A particle in a polyomino of 13 squares

· · · · A ·
· B C D E ·
F G H I J K
L · · · M ·

A to M are unit squares. Bound the lowest eigenvalue λ of the continuum −∇² in the lettered region, with ψ = 0 on its walls. Which shared edges matter most to the lower bound?

Bounds are rounded outwards (lower ones down, upper ones up). Gaps, losses and percentages come from the printed bounds.

Enlarging the region lowers λ, so the enclosing 6×4 box gives λ ≥ π²(1/36 + 1/16) ≥ 0.8910. Rounding it into a disc of the same area 13 also lowers it (Faber–Krahn), so λ ≥ 2.4048²π/13 ≥ 1.397. Along a wall-to-wall chord of length ℓ, the kinetic energy is at least π²/ℓ² per unit probability. Summed over the axis-parallel chords through a point, 1/ℓ² is 1/36 + 1/16 = 13/144 in J; 1/16 + 1/16 = 1/8 in E; 1/36 + 1/4 = 5/18 in F, G, H and I; 1/16 + 1/4 = 5/16 in B, C and D; 1/36 + 1 = 37/36 in K; 1/16 + 1 = 17/16 in A and M; and no less in L. So λ ≥ 13π²/144 ≥ 0.8910.

The inscribed 4×2 rectangle BCDEGHIJ gives λ ≤ 5π²/16 ≤ 3.085. A better trial state mixes the normalized ground states of three rectangles, each extended by zero: u₁ on BCDEGHIJ (4×2, level 3.085), u₂ on FGHIJK (6×1, level 10.15) and u₃ on AEJM (1×4, level 10.49). Where they overlap, (∫uᵢuⱼ, ∫∇uᵢ·∇uⱼ) is (0.561, 1.54) for u₁u₂; (0.203, 0.252) for u₁u₃; (0.211, 0.189) for u₂u₃. These are rounded to the safe side, and ψ = 50u₁ + u₂ + 3u₃ has ∫ψ² ≥ 2628.266 and ∫|∇ψ|² ≤ 8047.794, so λ ≤ 3.063.

Hersch's method gives each shared edge its own number p, and adds p∫ψ² over that edge to the energy on one side and −p∫ψ² on the other, which changes nothing in total. Each square then separates into intervals with these Robin coefficients at their ends (∞ at walls), and λ is at least the lowest square's level. The table gives each interval's two coefficients and its ground state, with rounded constants and coordinates measured within the square, and adds up the exact levels, each rounded down.

square | x ends: ground state | y ends: ground state | level ≥
A | (∞, ∞): sin(πx) | (−2.68, ∞): sinh(2.65(1−y)) | 9.869 − 7.042 = 2.827
B | (∞, −0.68): sin(0.949x) | (−0.26, ∞): sin(1.39(1−y)) | 0.900 + 1.918 = 2.818
C | (0.68, −0.17): cos(0.580x − 0.86) | (0.01, ∞): sin(1.58(1−y)) | 0.335 + 2.487 = 2.822
D | (0.17, 0.24): cos(0.629x − 0.26) | (−0.02, ∞): sin(1.56(1−y)) | 0.395 + 2.427 = 2.822
E | (−0.24, ∞): sin(1.40(1−x)) | (−0.3, 2.68): sin(0.925(1−y) + 0.33) | 1.963 + 0.855 = 2.818
F | (∞, −1.84): sinh(1.73x) | (2.68, ∞): sin(2.41(1−y)) | −2.984 + 5.804 = 2.820
G | (1.84, −0.71): sinh(0.358x + 0.20) | (∞, 0.26): sin(1.72y) | −0.129 + 2.961 = 2.832
H | (0.71, −0.15): cos(0.617x − 0.86) | (∞, −0.01): sin(1.56y) | 0.380 + 2.447 = 2.827
I | (0.15, 0.18): cos(0.566x − 0.26) | (∞, 0.02): sin(1.58y) | 0.320 + 2.507 = 2.827
J | (−0.18, 2.68): sin(1.03(1−x) + 0.37) | (2.68, 0.3): sin(1.33y + 0.46) | 1.062 + 1.772 = 2.834
K | (−2.68, ∞): sinh(2.65(1−x)) | (∞, ∞): sin(πy) | −7.042 + 9.869 = 2.827
L | (∞, ∞): sin(πx) | (∞, −2.68): sinh(2.65y) | 9.869 − 7.042 = 2.827
M | (∞, ∞): sin(πx) | (∞, −2.68): sinh(2.65y) | 9.869 − 7.042 = 2.827

Hence λ ≥ 2.818, set by B and E. Subdividing tightens this. Each row below uses the optimal p on its grid for the lower bound, and Rayleigh–Ritz with piecewise biquadratic functions for the upper one. Graded parts grow as 1:3:5:… from both ends.

parts per side | numbers p | functions | lower | upper | gap/upper | time
1 | 15 | 31 | 2.826 | 2.973 | 4.9% | 8 ms
2 equal | 82 | 165 | 2.864 | 2.944 | 2.7% | 20 ms
4 equal | 372 | 745 | 2.899 | 2.937 | 1.3% | 40 ms
8 equal | 1576 | 3153 | 2.917 | 2.934 | 0.58% | 0.2 s
8 graded | 1576 | 3153 | 2.9246 | 2.9324 | 0.27% | 0.2 s
16 graded | 6480 | 12961 | 2.9298 | 2.9321 | 0.078% | 0.9 s

The certificate's 2.818 closes 93% of the gap between Faber–Krahn's 1.397 and the upper bound 2.9321.

The undivided squares give 2.826 with optimal p. Here one edge at a time is held at p = 0, a plain Neumann cut, and the others are re-optimized.

edge | size of its best p | λ ≥ | loss
J–M | 2.68 | 2.535 | 0.291
J–K | 2.68 | 2.578 | 0.248
A–E | 2.68 | 2.688 | 0.138
G–H | 0.71 | 2.769 | 0.057
B–C | 0.68 | 2.771 | 0.055
F–G | 1.84 | 2.779 | 0.047
E–J | 0.30 | 2.804 | 0.022
D–E | 0.24 | 2.809 | 0.017
F–L | 2.68 | 2.811 | 0.015
I–J | 0.19 | 2.814 | 0.012
C–D | 0.16 | 2.817 | 0.009
H–I | 0.16 | 2.818 | 0.008
B–G | 0.26 | 2.818 | 0.008
D–I or C–H | 0.01 | 2.826 | <0.001